Pair creation of bosons on a graph of five sites and seven bonds

The a are boson annihilation operators. Enclose the lowest eigenvalue E₀ of
  (a) H = 12a₁†a₁ + 10a₂†a₂ + 10a₃†a₃ + 12a₄†a₄ + 12a₅†a₅ + (a₁a₂ + a₁a₃ + 3a₂a₃ + a₂a₄ + a₂a₅ + a₃a₄ + a₃a₅ + h.c.)
  (b) H = 5a₁†a₁ + 8a₂†a₂ + 8a₃†a₃ + 5a₄†a₄ + 5a₅†a₅ + (a₁a₂ + a₁a₃ + a₂a₃ + a₂a₄ + a₂a₅ + a₃a₄ + a₃a₅ + h.c.)
  (c) H = 15a₁†a₁ + 15a₂†a₂ + 15a₃†a₃ + 15a₄†a₄ + 15a₅†a₅ + (4a₁a₂ + 4a₁a₃ + 4a₂a₃ + 4a₂a₄ + 4a₂a₅ + 4a₃a₄ + 4a₃a₅ + h.c.)

Bounds are rounded outwards (lower ones down, upper ones up). Percentages come from the rounded numbers as printed.

(a) Write |A|² for A†A, and share each pair term between the squares of its two sites:
  |22a₁ + a₂† + a₃†|² = 2 + 484a₁†a₁ + a₂†a₂ + a₃†a₃ + (22a₁a₂ + 22a₁a₃ + a₃†a₂ + h.c.)
  |a₁† + 18a₂ + 3a₃† + a₄† + a₅†|² = 12 + a₁†a₁ + 324a₂†a₂ + 9a₃†a₃ + a₄†a₄ + a₅†a₅ + (18a₁a₂ + 3a₃†a₁ + a₄†a₁ + a₅†a₁ + 54a₂a₃ + 18a₂a₄ + 18a₂a₅ + 3a₄†a₃ + 3a₅†a₃ + a₅†a₄ + h.c.)
  |a₁† + 3a₂† + 18a₃ + a₄† + a₅†|² = 12 + a₁†a₁ + 9a₂†a₂ + 324a₃†a₃ + a₄†a₄ + a₅†a₅ + (3a₂†a₁ + 18a₁a₃ + a₄†a₁ + a₅†a₁ + 54a₂a₃ + 3a₄†a₂ + 3a₅†a₂ + 18a₃a₄ + 18a₃a₅ + a₅†a₄ + h.c.)
  |a₂† + a₃† + 22a₄|² = 2 + a₂†a₂ + a₃†a₃ + 484a₄†a₄ + (a₃†a₂ + 22a₂a₄ + 22a₃a₄ + h.c.)
  |a₂† + a₃† + 22a₅|² = 2 + a₂†a₂ + a₃†a₃ + 484a₅†a₅ + (a₃†a₂ + 22a₂a₅ + 22a₃a₅ + h.c.)
Subtracting these from H with weights 1/44, 1/36, 1/36, 1/44, 1/44 leaves R, where
  396R = −318 + 374a₁†a₁ + 270a₂†a₂ + 270a₃†a₃ + 374a₄†a₄ + 374a₅†a₅ − (33a₂†a₁ + 33a₃†a₁ + 22a₄†a₁ + 22a₅†a₁ + 27a₃†a₂ + 33a₄†a₂ + 33a₅†a₂ + 33a₄†a₃ + 33a₅†a₃ + 22a₅†a₄ + h.c.).
Its quadratic part is diagonally dominant, hence nonnegative, so E₀ ≥ −53/66 ≥ −0.8031.

For an upper bound, take (16 − a₁†a₂† − a₁†a₃† − 2a₂†a₃† − a₂†a₄† − a₂†a₅† − a₃†a₄† − a₃†a₅†)|0⟩. With amplitudes v₀ and vᵢⱼ, pair couplings g and frequencies ω, the energy is 2v₀Σ gᵢⱼvᵢⱼ + Σ (ωᵢ + ωⱼ)vᵢⱼ² over the squared norm. So ⟨H⟩ = [32·(−12) + 22 + 22 + 20·4 + 22 + 22 + 22 + 22]/266 = −86/133 ≤ −0.6466.

Hence −0.8031 ≤ E₀ ≤ −0.6466, a gap of 24% of the trial energy's depth below the vacuum (at 0). Numerically (uncertified) E₀ ≈ −0.7502, so the upper bound has 66% of the slack.

(b) Take
  |8a₁ + a₂† + a₃†|² = 2 + 64a₁†a₁ + a₂†a₂ + a₃†a₃ + (8a₁a₂ + 8a₁a₃ + a₃†a₂ + h.c.)
  |a₁† + 14a₂ + a₃† + a₄† + a₅†|² = 4 + a₁†a₁ + 196a₂†a₂ + a₃†a₃ + a₄†a₄ + a₅†a₅ + (14a₁a₂ + a₃†a₁ + a₄†a₁ + a₅†a₁ + 14a₂a₃ + 14a₂a₄ + 14a₂a₅ + a₄†a₃ + a₅†a₃ + a₅†a₄ + h.c.)
  |a₁† + a₂† + 14a₃ + a₄† + a₅†|² = 4 + a₁†a₁ + a₂†a₂ + 196a₃†a₃ + a₄†a₄ + a₅†a₅ + (a₂†a₁ + 14a₁a₃ + a₄†a₁ + a₅†a₁ + 14a₂a₃ + a₄†a₂ + a₅†a₂ + 14a₃a₄ + 14a₃a₅ + a₅†a₄ + h.c.)
  |a₂† + a₃† + 8a₄|² = 2 + a₂†a₂ + a₃†a₃ + 64a₄†a₄ + (a₃†a₂ + 8a₂a₄ + 8a₃a₄ + h.c.)
  |a₂† + a₃† + 8a₅|² = 2 + a₂†a₂ + a₃†a₃ + 64a₅†a₅ + (a₃†a₂ + 8a₂a₅ + 8a₃a₅ + h.c.)
Subtracting these from H with weights 1/16, 1/28, 1/28, 1/16, 1/16 leaves R, where
  112R = −74 + 104a₁†a₁ + 87a₂†a₂ + 87a₃†a₃ + 104a₄†a₄ + 104a₅†a₅ − (4a₂†a₁ + 4a₃†a₁ + 8a₄†a₁ + 8a₅†a₁ + 21a₃†a₂ + 4a₄†a₂ + 4a₅†a₂ + 4a₄†a₃ + 4a₅†a₃ + 8a₅†a₄ + h.c.).
Its quadratic part is diagonally dominant, hence nonnegative, so E₀ ≥ −37/56 ≥ −0.6608.

For an upper bound, take (13 − a₁†a₂† − a₁†a₃† − a₂†a₃† − a₂†a₄† − a₂†a₅† − a₃†a₄† − a₃†a₅†)|0⟩. So ⟨H⟩ = [26·(−7) + 13 + 13 + 16 + 13 + 13 + 13 + 13]/176 = −1/2 = −0.5.

Hence −0.6608 ≤ E₀ ≤ −0.5, a gap of 32% of the trial energy's depth below the vacuum (at 0). Numerically E₀ ≈ −0.5468, so the lower bound has 71% of the slack.

(c) Take
  |6a₁ + a₂† + a₃†|² = 2 + 36a₁†a₁ + a₂†a₂ + a₃†a₃ + (6a₁a₂ + 6a₁a₃ + a₃†a₂ + h.c.)
  |a₁† + 6a₂ + a₃† + a₄† + a₅†|² = 4 + a₁†a₁ + 36a₂†a₂ + a₃†a₃ + a₄†a₄ + a₅†a₅ + (6a₁a₂ + a₃†a₁ + a₄†a₁ + a₅†a₁ + 6a₂a₃ + 6a₂a₄ + 6a₂a₅ + a₄†a₃ + a₅†a₃ + a₅†a₄ + h.c.)
  |a₁† + a₂† + 6a₃ + a₄† + a₅†|² = 4 + a₁†a₁ + a₂†a₂ + 36a₃†a₃ + a₄†a₄ + a₅†a₅ + (a₂†a₁ + 6a₁a₃ + a₄†a₁ + a₅†a₁ + 6a₂a₃ + a₄†a₂ + a₅†a₂ + 6a₃a₄ + 6a₃a₅ + a₅†a₄ + h.c.)
  |a₂† + a₃† + 6a₄|² = 2 + a₂†a₂ + a₃†a₃ + 36a₄†a₄ + (a₃†a₂ + 6a₂a₄ + 6a₃a₄ + h.c.)
  |a₂† + a₃† + 6a₅|² = 2 + a₂†a₂ + a₃†a₃ + 36a₅†a₅ + (a₃†a₂ + 6a₂a₅ + 6a₃a₅ + h.c.)
Subtracting these from H with weights 1/3, 1/3, 1/3, 1/3, 1/3 leaves R, where
  3R = −14 + 7a₁†a₁ + 5a₂†a₂ + 5a₃†a₃ + 7a₄†a₄ + 7a₅†a₅ − (a₂†a₁ + a₃†a₁ + 2a₄†a₁ + 2a₅†a₁ + 3a₃†a₂ + a₄†a₂ + a₅†a₂ + a₄†a₃ + a₅†a₃ + 2a₅†a₄ + h.c.).
The quadratic part of 3R is (1/5)|−a₁ + 5a₂ − 3a₃ − a₄ − a₅|² + (4/5)|−a₁ + 2a₃ − a₄ − a₅|² + (3/2)|2a₁ − a₄ − a₅|² + (9/2)|a₄ − a₅|², so E₀ ≥ −14/3 ≥ −4.6667.

For an upper bound, take (8 − a₁†a₂† − a₁†a₃† − a₂†a₃† − a₂†a₄† − a₂†a₅† − a₃†a₄† − a₃†a₅†)|0⟩. So ⟨H⟩ = [16·(−28) + 30 + 30 + 30 + 30 + 30 + 30 + 30]/71 = −238/71 ≤ −3.3521.

Hence −4.6667 ≤ E₀ ≤ −3.3521, a gap of 39% of the trial energy's depth below the vacuum (at 0). Numerically E₀ ≈ −4.4273, so the upper bound has 82% of the slack.